Frustrating spins 5/2 on a butterfly

All 4 sites have spin s = 5/2. H = Σ J Sᵢ·Sⱼ over 5 bonds:
J = 3 on 1–2
J = 2 on 1–3, 1–4
J = x on 2–3, 2–4
As x rises from 0, bound the first point x* at which the ground state's total spin changes.

Bounds are rounded outwards (lower ones down, upper ones up), and the intercepts and slopes of the states' lines are rounded up. Percentages come from the printed bounds.

Write H = A + xB. For x ≤ 0, Lieb–Mattis applies to the sublattices {1} and {2,3,4}, of spins 5/2 and 3×5/2 = 15/2, so S = 5. Let E be the lowest energy with S = 5, and F that of the other 10 sectors. Certified diagonalization (<0.1 s) gives, at x = 0:
S | multiplets | energy ≥ | slope ⟨B⟩ ≤
1 | 15 | −30.620 | 2.465
2 | 21 | −35.279 | 4.943
3 | 24 | −40.051 | 7.433
4 | 24 | −44.886 | 9.929
5 | 21 | −49.759 | 12.427
6 | 15 | −35.917 | 12.359
7 | 10 | −19.690 | 12.312
8 | 6 | −1.038 | 12.304
The 3 sectors left out have energy ≥ −26.251.

Split B into solvable pieces, with S(…) summing spins:
  S₂·S(3,4) ≥ −(5/2)×(5 + 1) = −15
So B ≥ −15. By Weyl, F ≥ −44.886 − 15x while E's state at x = 0 gives E ≤ −49.758 + 12.427x, so x* ≥ 4.872/27.427 ≥ 0.177.

E and F are concave, so they lie above their chords and below their states' lines ⟨A⟩ + x⟨B⟩. The spin holds while one of E's lines is under F's chords, and has changed once one of F's lines is under E's chords. A coarse scan first finds the spin changed at x = 1, so start there.
x = 1: E ≥ −37.387 with line −49.664 + 12.278x, and F ≥ −38.373 (S = 4) with line −42.947 + 4.576x.
  −49.664 + 12.278x minus F's chord is −4.778 at 0 and 0.987 at 1, so x* ≥ 1×4.778/5.765 ≥ 0.828.
  −42.947 + 4.576x minus E's chord is 6.812 at 0 and −0.984 at 1, so x* ≤ 1×6.812/7.796 ≤ 0.874.
x = 0.85: E ≥ −39.232 with line −49.703 + 12.321x, and F ≥ −39.065 (S = 4) with line −43.022 + 4.657x.
  [0, 0.85] is safe: at worst, at 0.85, −39.230 < −39.065.
  −49.703 + 12.321x minus F's chord is −0.16515 at 0.85 and 0.991 at 1, so x* ≥ 0.85 + 0.15×0.16515/1.15615 ≥ 0.8714.
  −43.022 + 4.657x minus E's chord is 0.16845 at 0.85 and −0.978 at 1, so x* ≤ 0.85 + 0.15×0.16845/1.14645 ≤ 0.8721.

So 0.8714 ≤ x* ≤ 0.8721. The width is 0.080% of the lower end, and Weyl's bound reached 20% of that end. Classical spins start to cant near 0.857. Further diagonalization finds a ground state with S = 4 at x = 0.874 and 1; S = 1 or 2 (tied to rounding) at x = 2; S = 1 at x = 3; S = 0 at x = 4, 6, 10 and 20.